Degenerate orbitals and ferromagnetism on a graph of seven sites and 14 bonds

N electrons have the one-particle Hamiltonian T for each spin, and a repulsion U > 0 on every site. Find the lowest eigenvalue E₀ and all ground states for
  (a) T = (3c₁†c₂ + c₁†c₃ + c₁†c₄ + c₁†c₅ + 5c₂†c₃ + 2c₂†c₄ + 2c₂†c₅ + 2c₂†c₆ + 4c₂†c₇ + 2c₃†c₆ + 4c₃†c₇ + c₄†c₅ + c₄†c₆ + 2c₆†c₇ + h.c.) + 7c₂†c₂ + 3c₃†c₃ − c₅†c₅ + 2c₇†c₇; N = 3
  (b) T = (2c₁†c₂ + c₁†c₃ + 2c₁†c₄ + c₁†c₅ + 2c₂†c₃ + 2c₂†c₄ + c₂†c₅ + 2c₂†c₆ + c₂†c₇ + 2c₃†c₆ + c₃†c₇ + 2c₄†c₅ + c₄†c₆ + 2c₆†c₇ + h.c.) + c₂†c₂ + 3c₄†c₄ − c₅†c₅ + 3c₆†c₆ − c₇†c₇; N = 3
  (c) T = (2c₁†c₂ + c₁†c₃ + c₁†c₄ + c₁†c₅ + 2c₂†c₃ + c₂†c₄ + c₂†c₅ + c₂†c₆ + c₂†c₇ + c₃†c₆ + c₃†c₇ + c₄†c₅ + c₄†c₆ + c₆†c₇ + h.c.) + c₂†c₂ − c₅†c₅ − c₇†c₇; N = 3
  (d) T = (−2c₁†c₂ + c₁†c₃ + c₁†c₄ + c₁†c₅ − 2c₂†c₃ − c₂†c₄ − c₂†c₅ + c₂†c₆ − c₂†c₇ − c₃†c₆ + c₃†c₇ + c₄†c₅ + c₄†c₆ − c₆†c₇ + h.c.) + c₂†c₂ − c₅†c₅ − c₇†c₇; N = 3

(a) With b = c₁ + c₂ + c₃, c₁ + 2c₂ + c₄ + c₅, 2c₂ + 2c₃ + c₆ + 2c₇, c₄ + c₆, Σ b†b has T's hoppings and the diagonal (2, 9, 5, 2, 1, 2, 4). So T = Σ b†b − 2Σ c†c, and as the squares and the repulsion are nonnegative, E₀ ≥ −2N = −6. Equality requires that no site is doubly occupied, and that all electrons are in orbitals that every b annihilates. These are spanned by
  φ₁ = (0, −1, 1, 0, 2, 0, 0)
  φ₂ = (2, 1, −3, −4, 0, 4, 0)
  φ₃ = (2, −1, −1, 0, 0, 0, 2)
Filling each with spin up reaches the bound. Sites 5, 6 and 7 belong to one orbital each, so in a ground state each orbital has just one electron. Where two orbitals overlap, avoiding double occupancy then makes their spins symmetric (Mielke and Tasaki). Some of the overlaps link φ₁ and φ₂ at site 2; φ₁ and φ₃ at site 2, so the ground states are one multiplet of spin 3/2, at E₀ = −6.

(b) With b = c₁ + c₂ + c₃, c₁ + c₂ + 2c₄ + c₅, c₂ + c₃ + 2c₆ + c₇, c₄ + c₆, Σ b†b has T's hoppings and the diagonal (2, 3, 2, 5, 1, 5, 1). So T = Σ b†b − 2Σ c†c, and E₀ ≥ −2N = −6. The null orbitals are
  φ₁ = (0, −1, 1, 0, 1, 0, 0)
  φ₂ = (2, 0, −2, −1, 0, 1, 0)
  φ₃ = (1, −1, 0, 0, 0, 0, 1)
Sites 5, 6 and 7 belong to one orbital each. Some of the overlaps link φ₁ and φ₂ at site 3; φ₁ and φ₃ at site 2, so the ground states are one multiplet of spin 3/2, at E₀ = −6.

(c) With b = c₁ + c₂ + c₃, c₁ + c₂ + c₄ + c₅, c₂ + c₃ + c₆ + c₇, c₄ + c₆, Σ b†b has T's hoppings and the diagonal (2, 3, 2, 2, 1, 2, 1). So T = Σ b†b − 2Σ c†c, and E₀ ≥ −2N = −6. The null orbitals are
  φ₁ = (0, −1, 1, 0, 1, 0, 0)
  φ₂ = (1, 0, −1, −1, 0, 1, 0)
  φ₃ = (1, −1, 0, 0, 0, 0, 1)
Sites 5, 6 and 7 belong to one orbital each. Some of the overlaps link φ₁ and φ₂ at site 3; φ₁ and φ₃ at site 2, so the ground states are one multiplet of spin 3/2, at E₀ = −6.

(d) With b = c₁ − c₂ + c₃, c₁ − c₂ + c₄ + c₅, c₂ − c₃ + c₆ − c₇, c₄ + c₆, Σ b†b has T's hoppings and the diagonal (2, 3, 2, 2, 1, 2, 1). So T = Σ b†b − 2Σ c†c, and E₀ ≥ −2N = −6. The null orbitals are
  φ₁ = (0, 1, 1, 0, 1, 0, 0)
  φ₂ = (−1, −2, −1, −1, 0, 1, 0)
  φ₃ = (1, 1, 0, 0, 0, 0, 1)
Sites 5, 6 and 7 belong to one orbital each. Some of the overlaps link φ₁ and φ₂ at site 2; φ₁ and φ₃ at site 2, so the ground states are one multiplet of spin 3/2, at E₀ = −6.